Weighted clusters for the spin-1/2 J–Q model on a bond-depleted triangular lattice, J = (1, 1, 0.2), Q = 2

Spins 1/2 sit on an infinite triangular lattice with 1/9 of its bonds removed. Its 2D cell has three sites (A, B1, B2), and B2(−1,0) is B2 shifted by (−1,0) cells. Each cell's eight bonds form three symmetry classes:
class 1, J₁ = 1: A–B1, A–B2(−1,0) (making three-site paths)
class 2, J₂ = 1: A–B1(−1,0), A–B1(−1,1), A–B2, A–B2(0,−1) (making one-dimensional strands)
class 3, J₃ = 0.2: B1–B2, B1–B2(0,−1) (making chains)
H = Σ J Sᵢ·Sⱼ − Q Σ R counts each bond once, with Q = 2 and ħ = 1. Each cell has a term R on the ring A–B1(−1,1)–A(0,1)–B2. On a ring 1–2–3–4, R = Π₁₂Π₃₄ + Π₁₄Π₂₃, with the singlet projector Πᵢⱼ = 1/4 − Sᵢ·Sⱼ. Bound the ground-state energy per site, e.

Bounds are rounded outwards (lower ones down, upper ones up). Gaps and percentages come from the printed numbers.

Let c₁, c₂, c₃ be the means of ⟨S·S⟩ over each class and r that of ⟨R⟩ over the rings. Then e = (2/3)c₁ + (4/3)c₂ + (2/15)c₃ − (2/3)r. One bond has S·S = −3/4, 1/4 at total spin 0, 1, with levels −0.75, 0.25 in classes 1 and 2; −0.15, 0.05 in class 3. R lies between 0 and 3/2. Term by term, e ≥ −2 × 0.75 − (2/3) × 0.15 − (1/3) × 3 = −2.6000.

Any state bounds e from above. These repeat a unit along the given cell vectors, perhaps with commuting or disjoint gates on top, so that interval arithmetic can evaluate them on the infinite lattice.
optimized unit | repeated by | e ≤
three unentangled spins | (1,0) (0,1) | −0.8 + 10⁻⁶
one 15-site cluster | (2,−1) (1,−3) | −1.0846
one 12-site cluster joined by three 4-site gates | (2,−2) (1,1) | −1.1399

For Anderson's cluster bound, spread one cell's total couplings, 2 for c₁, 4 for c₂, 0.4 for c₃ and −2 for r, over the matching terms in a cluster, to make an operator W. Averaged over its symmetry copies, ⟨W⟩ = 3e in the ground state, so e ≥ λ/3 for its lowest eigenvalue λ. The weights can be tuned, and other terms added with weights that cancel over equivalent places, since neither changes that average. These are six of 47 clusters tried with tuned weights, each the best trade-off of bound and simplicity in its size range, except III, picked as a weaker contrast:
I, a class-2 bond with five of its eight neighbours: A, B1(−1,0), B2(−1,0), B2(0,−1), B1, A(0,−1), B1(−1,1)
II, A with its six neighbours and two further sites: A, B1, B2(−1,0), B2, B1(−1,0), B2(0,−1), B1(−1,1), A(0,1), A(0,−1)
III, a class-2 square with six of its ten neighbours: A, B2, A(0,1), B1(−1,1), A(1,0), A(−1,1), B1, B1(0,1), B2(−1,0), B2(−1,1)
IV, A with its six neighbours and four further sites: A, B1, B2(−1,0), B1(−1,0), B1(−1,1), B2, B2(0,−1), A(−1,0), A(−1,1), A(0,1), A(0,−1)
V, A with its six neighbours and six further sites: A, B1, B2(−1,0), B2, B1(−1,0), B2(0,−1), B1(−1,1), A(0,1), A(0,−1), B1(0,1), B1(0,−1), B2(−1,1), B2(−1,−1)
VI, a class-2 square with its ten neighbours and two further sites: A, B2, A(0,1), B1(−1,1), A(1,0), A(−1,1), B1(−1,0), B2(0,1), B2(0,−1), B1(−1,2), A(0,−1), A(0,2), B1, B1(0,1), B2(−1,0), B2(−1,1)

The table has certified lower bounds on e, with the number of free weights in brackets. The gap is from a row's best bound to the best trial state's energy, relative to 1.0566, that state's depth below the infinite-temperature energy −1/12.
cluster | sites | bonds by class | equal weights | tuned weights | added pair terms | added four-site terms | gap | seconds
I | 7 | 2+5+3 | −1.5862 | −1.3385 (7) | −1.3362 (10) | −1.3229 (39) | 17% | 0.1
II | 9 | 2+8+4 | −1.3998 | −1.1808 (1) | none free | none free | 3.9% | <0.1
III | 10 | 6+8+4 | −1.6810 | −1.6807 (2) | none free | none free | 51% | 0.2
IV | 11 | 4+10+4 | −1.4439 | −1.1796 (7) | −1.1789 (14) | −1.1778 (126) | 3.6% | 24
V | 13 | 6+8+8 | −1.3659 | −1.1784 (3) | −1.1773 (7) | not run | 3.5% | 1
VI | 16 | 6+16+8 | −1.3658 | −1.1737 (6) | −1.1667 (13) | not run | 2.5% | 29
On VI, tuned weights close 85% of the gap from −1.3658 and added pair terms 3.1%. The 9 sites of II beat the 10 of III by 0.4999.

Number the sites of II from 1 to 9. Each row's terms share its weight evenly.
for | terms | equal weight | mean in a ground state of that W | tuned weight
c₁ | 1–2, 1–3 | 2 | −0.244 | 2
c₂ | 1–4, 1–5, 1–6, 1–7 | 2 | −0.317 | 6.55
c₂ | 4–8, 5–9, 6–9, 7–8 | 2 | −0.499 | −2.55
c₃ | 2–4, 2–6, 3–5, 3–7 | 0.4 | 0.158 | 0.4
r | 1–7–8–4, 9–5–1–6 | −2 | 1.071 | −2
Equal weights let c₂ be −0.499 on 4–8 but −0.317 on the equivalent 1–4. Tuning gives these two terms the weights −0.64 and 1.6, and both means become −0.358 in a mixture of the tuned W's lowest states. For total Sᶻ = 1/2, 3/2, 5/2, 7/2, 9/2, W's lowest levels are −3.5433, −3.5433, −3.5433, −3.3896, 1.6000. With these rounded weights, interval Cholesky factorization proves W ≥ −3.5433, so e ≥ −1.1811. The table's −1.1808 comes from a separate certificate, with the weights tuned to seven decimals.

The best lower bound is the table's entry for VI with added pair terms, whose certificate isn't printed. So −1.1667 ≤ e ≤ −1.1399, which is 0.3399 to 0.3667 below the unentangled state's −0.8. Diagonalizing 18 sites with periods (2,−2) (1,2) gives an uncertified −1.1592.
uncertified mean | optimum of cluster VI | best trial state | difference × coefficient in e
c₁ | −0.2051 | −0.1733 | 0.0212
c₂ | −0.3516 | −0.3538 | −0.0029
c₃ | 0.2015 | 0.1843 | −0.0023
r | 0.8820 | 0.8658 | 0.0108
The last column adds up to 0.0268, which is cluster VI's gap.

Retuning cluster V, without added terms, at other values of Q gives these bounds, beside its uncertified means:
Q | e ≥ | c₁ | c₂ | c₃ | r
0.5 | −0.7544 | −0.29 | −0.35 | 0.23 | 0.79
1 | −0.8901 | −0.26 | −0.35 | 0.23 | 0.84
1.5 | −1.0323 | −0.23 | −0.36 | 0.22 | 0.87
2.5 | −1.3271 | −0.20 | −0.36 | 0.21 | 0.90
3 | −1.4775 | −0.19 | −0.36 | 0.20 | 0.91
4 | −1.7819 | −0.17 | −0.35 | 0.20 | 0.92
Used as a trial state at another Q, the original ground state has energy e + (−(1/3)r)(Q − 2), which can't be below that row's bound. Since e ≤ −1.1399, Q = 4 gives r ≤ (−1.7819 + 1.1399)/(−2/3) ≤ 0.963 and Q = 0.5 gives r ≥ (−0.7544 + 1.1399)/0.5 ≥ 0.771.